# Ruling out fractional charges with products of consecutive integers: 8 electrons in 6 orbitals of thioformamide

Thioformamide (CH₃NS, SMILES NC=S). It lies in the xy plane. Bond lengths in Å: N–C 1.34; C–S 1.63; C–H6 1.09. We keep 8 electrons in 6 atom-centred combinations of RHF/cc-pVDZ orbitals, and freeze the other 24. They are 1 = sp(C→H6), 2 = s(H6), 3 = pz(N), 4 = pz(C), 5 = pz(S), 6 = p(S). Only h_pp and the Coulomb integrals (pp|qq) are kept, with the mean field of the other repulsion integrals included in h.

H = Σ h_pq E_pq + ½ Σ (pq|rs) (E_pq E_rs − δ_qr E_ps), where E_pq = a†_p↑ a_q↑ + a†_p↓ a_q↓. It is defined by these rounded integrals, in millihartree, with h_pq = h_qp and (pq|rs) = (qp|rs) = (rs|pq). Any others are zero.
h11 = −3093, h22 = −2350, h33 = −2506, h44 = −2939, h55 = −2458, h66 = −2461
(11|11) = 833, (11|22) = 509, (11|33) = 327, (11|44) = 625, (11|55) = 273, (11|66) = 273, (22|22) = 800, (22|33) = 239, (22|44) = 380, (22|55) = 207, (22|66) = 211, (33|33) = 686, (33|44) = 338, (33|55) = 194, (33|66) = 198, (44|44) = 629, (44|55) = 290, (44|66) = 279, (55|55) = 474, (55|66) = 415, (66|66) = 460

Proved bounds with decimals are rounded down, and the gaps between bounds come from the printed numbers. Means, estimates and other approximate numbers below are rounded one at a time, so a list of them can miss its exact total in the last digit, and one that shows as zero may just be small. The bounds and gains that are used to compare choices come from unrounded coefficients, so a proof with rounded ones can differ from them. Choices that are combined are tuned again together, so their gains do not simply add.

With no hopping, H depends only on the occupations n_p, which are 0, 1 or 2 and add up to 8:
H = Σ h_pp n_p + ½ Σ (pp|pp) n_p (n_p − 1) + Σ_{p<q} (pp|qq) n_p n_q.
Its lowest value E belongs to the best way of assigning whole electrons to the atoms' orbitals. Finding that is hard in general, and a lower bound that is to stay tight as a real molecule's bonds are pulled apart has to solve a problem of this type. The aim is to prove which assignment is best without listing them all.

## Letting the occupations be any real numbers

Eliminate n6 with the total, and complete the square in each of the others. The weights are all positive, and the constant that is left gives E ≥ −12063.7. All the squares vanish when every orbital has the same potential, as in electronegativity equalization, which happens at
n ≈ (1.08, 0.72, 1.76, 1.01, 1.51, 1.92).

## A good assignment

Rounding these so as to keep their total gives the occupations 112112, with the energy −12000. Now try moving one electron at a time.
From 112112, the best moves change the energy by 80 for 1 → 4, 132 for 4 → 1, 124 for 4 → 5 and 16 for 6 → 5. None of them lowers it, so E ≤ −12000.

## Using that they are integers

Any sum q of occupations, with signs, is an integer, so (q − k)(q − k − 1) ≥ 0 for every integer k. Products of any two of the n_p and 2 − n_p are nonnegative too. We may subtract positive multiples of these from H, so long as its quadratic part stays positive, and complete the squares again. A product can help only if it is negative where the bound is now reached. And if the proof is to be exact, the product must be zero for the best assignment.

So in each round we use the unrounded occupations to evaluate (q − k)(q − k − 1) for every short sum q, with the k that makes it lowest, and every product of two of the n_p and 2 − n_p. Each table below has up to ten of the negative ones, picked to favour those that are short, strongly negative, and zero for our assignment. Rounding their tuned multiples can make the quadratic part negative, so we try five choices of safety margin and number of decimals, and keep the first whose bound rounds up to the highest integer.

## Round 1

With sums of up to four occupations, there are 302 products to choose from.

| product | its value there | gain, if it alone is added (computed) |
| --- | --- | --- |
| (n3 − 1)(n3 − 2) | −0.18 | 16 |
| (n5 − 1)(n5 − 2) | −0.25 | 11 |
| n2 (n2 − 1) | −0.20 | 20 |
| (n1 + n5 − 2)(n1 + n5 − 3) | −0.24 | 5 |
| (n2 + n3 − 2)(n2 + n3 − 3) | −0.25 | 36 |
| (n2 + n6 − 2)(n2 + n6 − 3) | −0.23 | 6 |
| (n3 + n6 − 3)(n3 + n6 − 4) | −0.22 | 5 |
| (n4 + n5 − 2)(n4 + n5 − 3) | −0.25 | 8 |
| (n4 − n5 + 1)(n4 − n5) | −0.25 | 6 |
| (n5 + n6 − 3)(n5 + n6 − 4) | −0.25 | 39 |

Each of these is zero for 112112.

Tuning all the multiples together, and leaving out those that add little, subtract
86(n3 − 1)(n3 − 2) + 105 n2 (n2 − 1) + 10(n2 + n6 − 2)(n2 + n6 − 3) + 26(n4 + n5 − 2)(n4 + n5 − 3) + 137(n5 + n6 − 3)(n5 + n6 − 4)
Completing the squares exactly then gives E ≥ −12000.1.

## Result

Every assignment has an integer energy, so the bound can be rounded up. That proves that E = −12000 exactly for this Hamiltonian, and that no assignment is better than 112112. Letting the occupations be any real numbers made the first bound too low by about 64 millihartree.

# The same method for 6 electrons in 5 orbitals of the molecule CNC[SiH3] with its C1–H7 bond stretched to 1.90 Å

The molecule C₂H₉NSi (SMILES CNC[SiH3], with its heavy atoms numbered from the left), with its C1–H7 bond stretched from 1.09 to 1.90 Å. Bond lengths in Å: C1–N 1.45. We keep 6 electrons in 5 atom-centred combinations of RHF/6-31G orbitals, and freeze the other 36. They are 1 = sp(C1→N), 2 = sp(N→C1), 3 = sp(N), 4 = sp(C1→H7), 5 = s(H7). Only h_pp and the Coulomb integrals (pp|qq) are kept, with the mean field of the other repulsion integrals included in h.

H = Σ h_pq E_pq + ½ Σ (pq|rs) (E_pq E_rs − δ_qr E_ps), where E_pq = a†_p↑ a_q↑ + a†_p↓ a_q↓. It is defined by these rounded integrals, in millihartree, with h_pq = h_qp and (pq|rs) = (qp|rs) = (rs|pq). Any others are zero.
h11 = −2534, h22 = −3053, h33 = −2712, h44 = −2260, h55 = −1634
(11|11) = 773, (11|22) = 514, (11|33) = 372, (11|44) = 588, (11|55) = 262, (22|22) = 939, (22|33) = 655, (22|44) = 367, (22|55) = 208, (33|33) = 719, (33|44) = 293, (33|55) = 192, (44|44) = 650, (44|55) = 325, (55|55) = 657

With no hopping, H depends only on the occupations n_p, which are 0, 1 or 2 and add up to 6:
H = Σ h_pp n_p + ½ Σ (pp|pp) n_p (n_p − 1) + Σ_{p<q} (pp|qq) n_p n_q.
Its lowest value E belongs to the best way of assigning whole electrons to the atoms' orbitals.

## Letting the occupations be any real numbers

Eliminate n5 with the total, and complete the square in each of the others. The weights are all positive, and the constant that is left gives E ≥ −8918.1. All the squares vanish when every orbital has the same potential, as in electronegativity equalization, which happens at
n ≈ (0.71, 1.31, 1.85, 1.08, 1.06).

## A good assignment

Rounding these so as to keep their total gives the occupations 11211, with the energy −8898. Now try moving one electron at a time.
From 11211, the best moves change the energy by 197 for 1 → 2, 94 for 1 → 4, 111 for 3 → 2 and 153 for 4 → 1. None of them lowers it, so E ≤ −8898.

## Round 1

With sums of up to three occupations, there are 110 products to choose from.

| product | its value there | gain, if it alone is added (computed) |
| --- | --- | --- |
| (n2 − 1)(n2 − 2) | −0.21 | 14 |
| (n3 − 1)(n3 − 2) | −0.13 | 3 |
| n1 (n1 − 1) | −0.21 | 8 |
| (n1 + n3 − 2)(n1 + n3 − 3) | −0.25 | 11 |
| (n1 − n2 + 1)(n1 − n2) | −0.24 | 7 |
| (n1 − n4 + 1)(n1 − n4) | −0.23 | 4 |
| (n1 − n5 + 1)(n1 − n5) | −0.23 | 10 |
| (n2 + n4 − 2)(n2 + n4 − 3) | −0.24 | 7 |
| (n2 + n5 − 2)(n2 + n5 − 3) | −0.23 | 13 |
| (n2 − n3 + 1)(n2 − n3) | −0.25 | 9 |

Each of these is zero for 11211.

Tuning all the multiples together, and leaving out those that add little, subtract
71(n2 − 1)(n2 − 2) + 40(n1 − n5 + 1)(n1 − n5)
Completing the squares exactly then gives E ≥ −8899.8.

## Round 2

With the best multiples, the squares now vanish at n ≈ (1.00, 1.00, 2.06, 0.93, 1.00).

| product | its value there | gain, if it alone is added (computed) |
| --- | --- | --- |
| (n3 − 2)(n3 − 3) | −0.06 | 1 |
| n3 (2 − n3) | −0.13 | 1 |
| n4 (n4 − 1) | −0.07 | 1 |
| (n2 + n4 − 1)(n2 + n4 − 2) | −0.07 | 1 |
| (n3 − n4 − 1)(n3 − n4 − 2) | −0.12 | 1 |
| (n1 + n3 − n4 − 2)(n1 + n3 − n4 − 3) | −0.12 | 1 |
| (n1 + n4 − n3 + 1)(n1 + n4 − n3) | −0.12 | 2 |
| (n2 + n3 − n4 − 2)(n2 + n3 − n4 − 3) | −0.12 | 1 |
| (n2 + n4 − n3 + 1)(n2 + n4 − n3) | −0.12 | 1 |
| (n3 + n5 − n4 − 2)(n3 + n5 − n4 − 3) | −0.12 | 1 |

Each of these is zero for 11211.

Tuning all the multiples together, and leaving out those that add little, subtract in all
87(n2 − 1)(n2 − 2) + 44(n1 − n5 + 1)(n1 − n5) + 25(n3 − 2)(n3 − 3) + 14(n2 + n3 − n4 − 2)(n2 + n3 − n4 − 3)
Completing the squares exactly then gives E ≥ −8898.1.

## Result

Every assignment has an integer energy, so the bound can be rounded up. That proves that E = −8898 exactly for this Hamiltonian, and that no assignment is better than 11211. Letting the occupations be any real numbers made the first bound too low by about 20 millihartree.

# The same method for 10 electrons in 8 orbitals of methyl nitrite with its C–O2–N–O4 dihedral at 150°

Methyl nitrite (CH₃NO₂, SMILES CON=O, with its heavy atoms numbered from the left), turned about its O2–N bond so that the dihedral C–O2–N–O4 is 150° (from 0°). Bond lengths in Å: O2–N 1.33; N–O4 1.20. We keep 10 electrons in 8 atom-centred combinations of RHF/6-31G orbitals, and freeze the other 22. They are 1 = sp(N→O4), 2 = sp(O4→N), 3 = sp(O2→N), 4 = sp(N→O2), 5 = sp(N), 6 = p(N), 7 = p(O4), 8 = p′(O4). Only h_pp and the Coulomb integrals (pp|qq) are kept, with the mean field of the other repulsion integrals included in h.

H = Σ h_pq E_pq + ½ Σ (pq|rs) (E_pq E_rs − δ_qr E_ps), where E_pq = a†_p↑ a_q↑ + a†_p↓ a_q↓. It is defined by these rounded integrals, in units of 5 millihartree, with h_pq = h_qp and (pq|rs) = (qp|rs) = (rs|pq). Any others are zero.
h11 = −1190, h22 = −1198, h33 = −822, h44 = −1117, h55 = −1041, h66 = −1053, h77 = −1021, h88 = −1023
(11|11) = 196, (11|22) = 124, (11|33) = 82, (11|44) = 156, (11|55) = 132, (11|66) = 147, (11|77) = 94, (11|88) = 94, (22|22) = 216, (22|33) = 59, (22|44) = 91, (22|55) = 80, (22|66) = 90, (22|77) = 160, (22|88) = 162, (33|33) = 204, (33|44) = 109, (33|55) = 76, (33|66) = 87, (33|77) = 54, (33|88) = 52, (44|44) = 186, (44|55) = 135, (44|66) = 144, (44|77) = 74, (44|88) = 75, (55|55) = 165, (55|66) = 134, (55|77) = 67, (55|88) = 67, (66|66) = 146, (66|77) = 75, (66|88) = 74, (77|77) = 158, (77|88) = 145, (88|88) = 163

With no hopping, H depends only on the occupations n_p, which are 0, 1 or 2 and add up to 10:
H = Σ h_pp n_p + ½ Σ (pp|pp) n_p (n_p − 1) + Σ_{p<q} (pp|qq) n_p n_q.
Its lowest value E belongs to the best way of assigning whole electrons to the atoms' orbitals.

## Letting the occupations be any real numbers

Eliminate n8 with the total, and complete the square in each of the others. The weights are all positive, and the constant that is left gives E ≥ −5965.24. All the squares vanish when every orbital has the same potential, as in electronegativity equalization, which happens at
n ≈ (1.14, 1.70, 1.30, 0.98, 2.38, 0.04, 1.33, 1.12).

## A good assignment

Rounding these so as to keep their total gives the occupations 12112021, with the energy −5911. Now try moving one electron at a time.
From 12112021, the best moves change the energy by −27 for 2 → 6, −23 for 7 → 4, −36 for 7 → 6 and −23 for 8 → 6. Take 7 → 6.
From 12112111, the best moves change the energy by 9 for 2 → 7, 12 for 2 → 8, 13 for 6 → 4 and 13 for 8 → 7. None of them lowers it, so E ≤ −5947.

## Round 1

With sums of up to four occupations, there are 968 products to choose from.

| product | its value there | gain, if it alone is added (computed) |
| --- | --- | --- |
| (2 − n5)(2 − n6) | −0.75 | 3.1 |
| (n2 − 1)(n2 − 2) | −0.21 | 1.8 |
| (n3 − 1)(n3 − 2) | −0.21 | 6.8 |
| (n5 − 2)(n5 − 3) | −0.24 | 3.1 |
| (n7 − 1)(n7 − 2) | −0.22 | 1.4 |
| n5 (2 − n5) | −0.91 | 3.1 |
| (n1 + n5 − 3)(n1 + n5 − 4) | −0.25 | 2.0 |
| (n1 + n7 − 2)(n1 + n7 − 3) | −0.25 | 1.6 |
| (n5 + n8 − 3)(n5 + n8 − 4) | −0.25 | 2.1 |
| (n7 + n8 − 2)(n7 + n8 − 3) | −0.25 | 3.6 |

Each of these is zero for 12112111.

Tuning all the multiples together, and leaving out those that add little, subtract
39(n3 − 1)(n3 − 2) + 6(n7 − 1)(n7 − 2) + 6 n5 (2 − n5) + 4(n5 + n8 − 3)(n5 + n8 − 4) + 13(n7 + n8 − 2)(n7 + n8 − 3)
Completing the squares exactly then gives E ≥ −5950.87.

## Round 2

With the best multiples the quadratic part becomes flat in some directions, so the bound is now reached on a whole line or plane, and what matters is a product's mean over a distribution there. The distribution that the products so far can't rule out has means and variances of about
(1.05, 1.47, 1.01, 1.21, 2.00, 0.44, 1.82, 1.00) and (0.00, 0.08, 0.01, 0.00, 0.00, 0.01, 0.14, 0.00).

| product | its mean there | gain, if it alone is added (computed) |
| --- | --- | --- |
| (n2 − 1)(n2 − 2) | −0.16 | 0.2 |
| (n4 − 1)(n4 − 2) | −0.16 | 0.8 |
| n6 (n6 − 1) | −0.24 | 1.4 |
| (n1 + n6 − 1)(n1 + n6 − 2) | −0.25 | 2.1 |
| (n3 + n6 − 1)(n3 + n6 − 2) | −0.22 | 0.8 |
| (n3 − n6)(n3 − n6 − 1) | −0.25 | 1.2 |
| (n4 + n6 − 1)(n4 + n6 − 2) | −0.23 | 0.8 |
| (n5 + n6 − 2)(n5 + n6 − 3) | −0.24 | 1.8 |
| (n5 − n6 − 1)(n5 − n6 − 2) | −0.24 | 0.7 |
| (n6 + n8 − 1)(n6 + n8 − 2) | −0.24 | 0.8 |

Each of these is zero for 12112111.

Tuning all the multiples together, and leaving out those that add little, subtract in all
45.2(n3 − 1)(n3 − 2) + 7.6(n7 − 1)(n7 − 2) + 2.9 n5 (2 − n5) + 4.1(n5 + n8 − 3)(n5 + n8 − 4) + 11.7(n7 + n8 − 2)(n7 + n8 − 3) + 4.8(n4 − 1)(n4 − 2) + 6.1(n1 + n6 − 1)(n1 + n6 − 2) + 4.1(n4 + n6 − 1)(n4 + n6 − 2)
Completing the squares exactly then gives E ≥ −5947.94.

## Result

Every assignment has an integer energy, so the bound can be rounded up. That proves that E = −5947 exactly for this Hamiltonian, and that no assignment is better than 12112111. Letting the occupations be any real numbers made the first bound too low by about 91 millihartree.

# The same method for the valence electrons of MnH₂

MnH₂, linear at the metal. It lies along z. Bond lengths in Å: Mn–H2, Mn–H3 1.67. We keep 9 electrons in 8 atom-centred combinations of ROHF/def2-SVP orbitals of the sextet, and freeze the other 18. They are 1 = s(Mn), 2 = s(H2), 3 = s(H3), 4 = dxy(Mn), 5 = dx²−y²(Mn), 6 = dyz(Mn), 7 = dxz(Mn), 8 = dz²(Mn). Only h_pp and the Coulomb integrals (pp|qq) are kept, with the mean field of the other repulsion integrals included in h.

H = Σ h_pq E_pq + ½ Σ (pq|rs) (E_pq E_rs − δ_qr E_ps), where E_pq = a†_p↑ a_q↑ + a†_p↓ a_q↓. It is defined by these rounded integrals, in units of 5 millihartree, with h_pq = h_qp and (pq|rs) = (qp|rs) = (rs|pq). Any others are zero.
h11 = −632, h22 = −562, h33 = −562, h44 = −1016, h55 = −1016, h66 = −1025, h77 = −1025, h88 = −968
(11|11) = 64, (11|22) = 55, (11|33) = 55, (11|44) = 86, (11|55) = 86, (11|66) = 87, (11|77) = 87, (11|88) = 84, (22|22) = 124, (22|33) = 37, (22|44) = 60, (22|55) = 60, (22|66) = 63, (22|77) = 63, (22|88) = 62, (33|33) = 124, (33|44) = 60, (33|55) = 60, (33|66) = 63, (33|77) = 63, (33|88) = 62, (44|44) = 174, (44|55) = 167, (44|66) = 161, (44|77) = 161, (44|88) = 147, (55|55) = 174, (55|66) = 161, (55|77) = 161, (55|88) = 147, (66|66) = 175, (66|77) = 162, (66|88) = 152, (77|77) = 175, (77|88) = 152, (88|88) = 149

With no hopping, H depends only on the occupations n_p, which are 0, 1 or 2 and add up to 9:
H = Σ h_pp n_p + ½ Σ (pp|pp) n_p (n_p − 1) + Σ_{p<q} (pp|qq) n_p n_q.
Its lowest value E belongs to the best way of assigning whole electrons to the atoms' orbitals.

## Letting the occupations be any real numbers

Eliminate n8 with the total, and complete the square in each of the others. The weights are all positive, and the constant that is left gives E ≥ −4114.30. All the squares vanish when every orbital has the same potential, as in electronegativity equalization, which happens at
n ≈ (−0.41, 1.86, 1.86, 1.18, 1.18, 0.91, 0.91, 1.52).

## A good assignment

Rounding these so as to keep their total gives the occupations 02211111, with the energy −4099. Now try moving one electron at a time.
From 02211111, the best moves change the energy by 7 for 4 → 5, 7 for 5 → 4, 8 for 8 → 6 and 8 for 8 → 7. None of them lowers it, so E ≤ −4099.

## Round 1

With sums of up to four occupations, there are 968 products to choose from.

| product | its value there | gain, if it alone is added (computed) |
| --- | --- | --- |
| (n4 − 1)(n4 − 2) | −0.15 | 0.2 |
| (n5 − 1)(n5 − 2) | −0.15 | 0.2 |
| (n8 − 1)(n8 − 2) | −0.25 | 1.2 |
| n1 (2 − n1) | −0.98 | 1.0 |
| n1 (n1 + 1) | −0.24 | 1.0 |
| n1 n2 | −0.75 | 1.0 |
| (n1 + n2 − 1)(n1 + n2 − 2) | −0.25 | 2.0 |
| (n1 + n3 − 1)(n1 + n3 − 2) | −0.25 | 2.0 |
| (n1 + n6)(n1 + n6 − 1) | −0.25 | 0.8 |
| (n1 + n7)(n1 + n7 − 1) | −0.25 | 0.8 |

Each of these is zero for 02211111.

Tuning all the multiples together, and leaving out those that add little, subtract
3(n4 − 1)(n4 − 2) + 3(n5 − 1)(n5 − 2) + 8(n1 + n3 − 1)(n1 + n3 − 2)
Completing the squares exactly then gives E ≥ −4111.58.

## Round 2

With the best multiples the quadratic part becomes flat in some directions, so the bound is now reached on a whole line or plane, and what matters is a product's mean over a distribution there. The distribution that the products so far can't rule out has means and variances of about
(−0.92, 2.03, 1.92, 1.16, 1.16, 0.94, 0.94, 1.77) and (0.00, 0.00, 0.00, 0.13, 0.13, 0.00, 0.00, 0.00).

| product | its mean there | gain, if it alone is added (computed) |
| --- | --- | --- |
| (n8 − 1)(n8 − 2) | −0.18 | 0.3 |
| n1 (2 − n1) | −2.69 | 0.3 |
| n1 n2 | −1.87 | 0.3 |
| (n2 + n8 − 3)(n2 + n8 − 4) | −0.16 | 0.2 |
| (n2 − n8)(n2 − n8 − 1) | −0.19 | 0.3 |
| (n3 + n8 − 3)(n3 + n8 − 4) | −0.21 | 0.3 |
| (n4 + n5 − 2)(n4 + n5 − 3) | −0.22 | 0.3 |
| (n6 + n8 − 2)(n6 + n8 − 3) | −0.21 | 0.5 |
| (n7 + n8 − 2)(n7 + n8 − 3) | −0.21 | 0.5 |
| (n1 + n4 + n5 − 1)(n1 + n4 + n5 − 2) | −0.24 | 0.1 |

Each of these is zero for 02211111.

Tuning all the multiples together, and leaving out those that add little, subtract in all
3.4(n4 − 1)(n4 − 2) + 3.4(n5 − 1)(n5 − 2) + 7.9(n1 + n3 − 1)(n1 + n3 − 2) + 3.2(n7 + n8 − 2)(n7 + n8 − 3)
Completing the squares exactly then gives E ≥ −4110.76.

## Round 3

With the best multiples the quadratic part becomes flat in some directions, so the bound is now reached on a whole line or plane, and what matters is a product's mean over a distribution there. The distribution that the products so far can't rule out has means and variances of about
(−0.92, 2.01, 1.92, 1.09, 1.09, 0.82, 1.06, 1.94) and (0.00, 0.00, 0.00, 0.08, 0.08, 0.00, 0.00, 0.00).

| product | its mean there | gain, if it alone is added (computed) |
| --- | --- | --- |
| (n3 − 1)(n3 − 2) | −0.08 | 0.3 |
| n1 (2 − n1) | −2.67 | 0.3 |
| n1 (n1 + 1) | −0.08 | 0.1 |
| n1 n2 | −1.84 | 0.3 |
| n6 (n6 − 1) | −0.15 | 0.1 |
| (n1 − n6 + 2)(n1 − n6 + 1) | −0.20 | 0.2 |
| (n3 + n6 − 2)(n3 + n6 − 3) | −0.20 | 0.3 |
| (n6 + n8 − 2)(n6 + n8 − 3) | −0.18 | 0.3 |
| (n6 − n7 + 1)(n6 − n7) | −0.18 | 0.1 |
| (n3 + n6 + n8 − 4)(n3 + n6 + n8 − 5) | −0.22 | 0.3 |

Each of these is zero for 02211111.

Tuning all the multiples together, and leaving out those that add little, subtract in all
3(n4 − 1)(n4 − 2) + 3(n5 − 1)(n5 − 2) + 31(n3 − 1)(n3 − 2) + 7 n1 (2 − n1)
Completing the squares exactly then gives E ≥ −4108.78.

## Round 4

With the best multiples the quadratic part becomes flat in some directions, so the bound is now reached on a whole line or plane, and what matters is a product's mean over a distribution there. The distribution that the products so far can't rule out has means and variances of about
(0.00, 1.64, 2.00, 1.04, 1.04, 1.02, 1.02, 1.25) and (0.00, 0.00, 0.00, 0.04, 0.04, 0.00, 0.00, 0.00).

| product | its mean there | gain, if it alone is added (computed) |
| --- | --- | --- |
| (n2 − 1)(n2 − 2) | −0.23 | 8.8 |
| (n8 − 1)(n8 − 2) | −0.19 | 0.4 |
| (n1 + n2 − 1)(n1 + n2 − 2) | −0.23 | 1.8 |
| (n1 − n2 + 2)(n1 − n2 + 1) | −0.23 | 1.4 |
| (n2 + n3 − 3)(n2 + n3 − 4) | −0.23 | 3.2 |
| (n2 + n6 − 2)(n2 + n6 − 3) | −0.22 | 0.8 |
| (n2 + n7 − 2)(n2 + n7 − 3) | −0.22 | 0.8 |
| (n2 − n6)(n2 − n6 − 1) | −0.23 | 0.9 |
| (n2 − n7)(n2 − n7 − 1) | −0.23 | 0.9 |
| (n2 − n8)(n2 − n8 − 1) | −0.24 | 0.7 |

Each of these is zero for 02211111.

Tuning all the multiples together, and leaving out those that add little, subtract in all
3(n4 − 1)(n4 − 2) + 3(n5 − 1)(n5 − 2) + 43(n3 − 1)(n3 − 2) + 17 n1 (2 − n1) + 43(n2 − 1)(n2 − 2) + 9(n2 + n3 − 3)(n2 + n3 − 4)
Completing the squares exactly then gives E ≥ −4099.92.

## Result

Every assignment has an integer energy, so the bound can be rounded up. That proves that E = −4099 exactly for this Hamiltonian, and that no assignment is better than 02211111. Letting the occupations be any real numbers made the first bound too low by about 77 millihartree.